Onsager's bound for 91 ions in a round harmonic trap

91 classical point ions move in three dimensions, each of charge q = 1. A pair at distance r has the energy qq′/r, and the trap gives each particle ρ²/2, where ρ is its distance from the centre. Enclose the lowest energy E₀.

Bounds are rounded outwards (lower ones down, upper ones up). Gaps come from the printed bounds.

Onsager's idea is to smear each charge over a ball of radius a. By Newton's theorem that can only lower the repulsions, and it adds the self-energy 3q²/(5a). The result is a charged fluid, whose energy is convex in its density, so it can't lie below the fluid's equilibrium.

The fluid. A layer that encloses the charge y balances at ρ³ = y, and adds (3/2)(y²)^(1/3) per unit charge, whose integral is 0.9(y⁵)^(1/3). Here y runs from 0 to 91, so ρ runs from 0 to 4.4979 and the energy is 1656.958.

Smearing also raises a particle's trap energy by (3/10)qa². The two costs are least at a³ = q, when the ball has the fluid's density, and then total 0.9q²/a. So a = 1, and with the unrounded a each particle costs 0.9. Subtracting 81.900 gives E₀ ≥ 1575.05.

The best of 300 numerical descents gives 1575.05 ≤ E₀ ≤ 1576.34. Its particles lie at these ρ:
fluid | crystal | 2a | median distance to the nearest particle
0.00–4.50 | 3 at 0.88–0.89, 22 at 2.11–2.39, 66 at 3.64–3.88 | 2.00 | 1.62

Overlapping balls account for 19.2% of the gap (uncertified, from unrounded values): 342 pairs within 2.00, the closest at 1.53. The rest is the smeared crystal's energy above the fluid's. Relative to the correlation energy, 80.62, by which the crystal undercuts the 1656.958 of the fluid, the gap is 1.6%. Other shapes, each at its best size, do no better:
smearing | lower bound | gap
hollow spheres | 1570.96 | 6.7%
Gaussian clouds | 1572.28 | 5.0%

By the virial theorem the trap holds a third of E₀, so in any ground state its energy is between 525.01 and 525.45, and the root-mean-square ρ between 3.3968 and 3.3983.